Bounds on the charge gap of a C₁₂H₁₀ hydrocarbon with one pentagon and one hexagon in the Hubbard model

The molecule is C₁₂H₁₀, with the SMILES C=CC=C1C=C2C=CC=CC2=C1. Its 12 carbons, numbered in that order, have one π orbital each, and the 13 bonds are 1–2–…–12, 4–12 and 6–11. The Hamiltonian is H = −t Σ hᵢⱼ + U Σ nᵢ↑nᵢ↓, where hᵢⱼ = Σσ (c†ᵢσ cⱼσ + h.c.) hops along a bond. Here t = 1 and U = 3, so energies are in units of t.

E(N) is the lowest energy of this finite lattice model with N π electrons and any spin. We bound Δ = E(13) + E(11) − 2E(12), the model's ionization energy less its electron affinity.

Bounds are rounded outwards (lower ones down, upper ones up). Differences and percentages come from the printed numbers.

The Hückel levels are −2.3783, −1.7860, −1.3548, −1.1935, −0.8218, −0.2950, 0.0862, 0.9186, 1.2950, 1.3315, 2.0046 and 2.1935, so 12 free electrons close a shell below a gap of 0.3812. Atom by atom, the frontier orbitals are (0, 0, 0, 0, 0.54, 0.16, −0.34, −0.26, 0.26, 0.34, −0.16, −0.54) at −0.2950 and (0.59, −0.05, −0.59, 0.10, 0.29, −0.13, −0.15, 0.14, 0.14, −0.15, −0.13, 0.29) at 0.0862.

energy | N = 11 | N = 12 | N = 13 | second difference
free electrons | −15.3638 | −15.6588 | −15.5726 | 0.3812
least interaction energy | 0 | 0 | 3 | 3
best determinant found (upper bounds) | −8.239 | −7.271 | −5.543 | 0.760
Lanczos vector (upper bounds) | −9.612 | −8.536 | −6.899 | 0.561

The Lanczos vectors have spins 1/2, 0 and 1/2. To prove Δ > 0, lower bounds on E(11) and E(13) must add up to more than 2×(−8.536) = −17.072. For each N we minimize ⟨H⟩ over moments for which ⟨A†B⟩ is a positive semidefinite matrix and ⟨A†(Σnᵢ − N)⟩ = 0, averaging over the symmetry (5↔12, 6↔11, 7↔10, 8↔9), and verify the dual solution in interval arithmetic. For N = 11 and 13 every multiplet has a member with total Sᶻ = ½, so that is fixed too. Rung 0 draws A and B from 1, cᵢσ, nᵢ, nᵢ↑nᵢ↓, cᵢ↑cᵢ↓ and the spins Sᵢ, and each later rung adds a family, all together with adjoints, spin-rotated images and i ↔ j.

rung | added | most moments | seconds | E(11) ≥ | E(12) ≥ | E(13) ≥ | Δ ≥ | Δ ≤
0 | – | 506 | 0.9 | −15.357 | −15.408 | −12.573 | −10.858 | 14.305
1 | nᵢ↓cᵢ↑ on the 12 atoms | 726 | 1.3 | −10.710 | −9.721 | −7.800 | −1.438 | 2.931
2 | Sᶻᵢcⱼ↑ + S⁻ᵢcⱼ↓ on the 13 bonds | 1612 | 7.3 | −10.159 | −9.124 | −7.317 | −0.404 | 1.737
3 | Sᶻᵢcₖ↑ + S⁻ᵢcₖ↓ on the 17 pairs i, k two bonds apart | 3666 | 63 | −9.999 | −8.908 | −7.163 | −0.090 | 1.305

No rung decides the sign of Δ, which the trial states put at 0.561. The last brackets on the three energies are 0.387, 0.372 and 0.264 wide, which makes that on Δ 1.395 wide, or 249% of the trial states' |Δ|.

Rung 2 gives these bounds when it is told less about the sector.

rung 2 with | E(11) ≥ | E(12) ≥ | E(13) ≥ | Δ ≥ | Δ ≤
no condition on Sᶻ | −10.213 | −9.124 | −7.383 | −0.524 | 1.737
only ⟨Σnᵢ⟩ = N | −10.213 | −9.124 | −7.383 | −0.524 | 1.737

These are some of the last rung's uncertified moments, with the symmetry-averaged trial states' in brackets.

moment | N = 11 | N = 12 | N = 13
⟨n₁⟩ | 0.916 (0.911) | 0.992 (0.975) | 1.042 (1.023)
⟨n₂⟩ | 0.931 (0.939) | 0.994 (0.983) | 1.042 (1.027)
⟨n₃⟩ | 0.868 (0.829) | 0.983 (0.934) | 1.055 (1.040)
⟨n₄⟩ | 0.921 (0.927) | 1.007 (0.981) | 1.110 (1.122)
⟨n₅⟩ | 0.903 (0.881) | 1.005 (1.039) | 1.142 (1.168)
⟨n₆⟩ | 0.930 (0.941) | 1.011 (1.015) | 1.108 (1.117)
⟨n₇⟩ | 0.921 (0.935) | 0.995 (1.005) | 1.059 (1.049)
Σ⟨nᵢ↑nᵢ↓⟩ | 1.175 (1.353) | 1.547 (1.653) | 2.218 (2.344)

For other values of U rung 2 gives:

U | E(11) | E(12) | E(13) | Δ ≥ | trial Δ | Δ ≤
1 | [−13.164, −13.055] | [−12.945, −12.814] | [−12.379, −12.298] | 0.085 | 0.275 | 0.537
2 | [−11.461, −11.143] | [−10.807, −10.430] | [−9.653, −9.414] | −0.254 | 0.303 | 1.057
4 | [−9.164, −8.420] | [−7.800, −7.096] | [−5.291, −4.708] | −0.263 | 1.064 | 2.472
8 | [−6.880, −5.813] | [−4.706, −4.040] | [1.067, 1.963] | 2.267 | 4.230 | 5.562
16 | [−5.202, −4.134] | [−2.498, −2.102] | [10.784, 11.726] | 9.786 | 11.796 | 12.588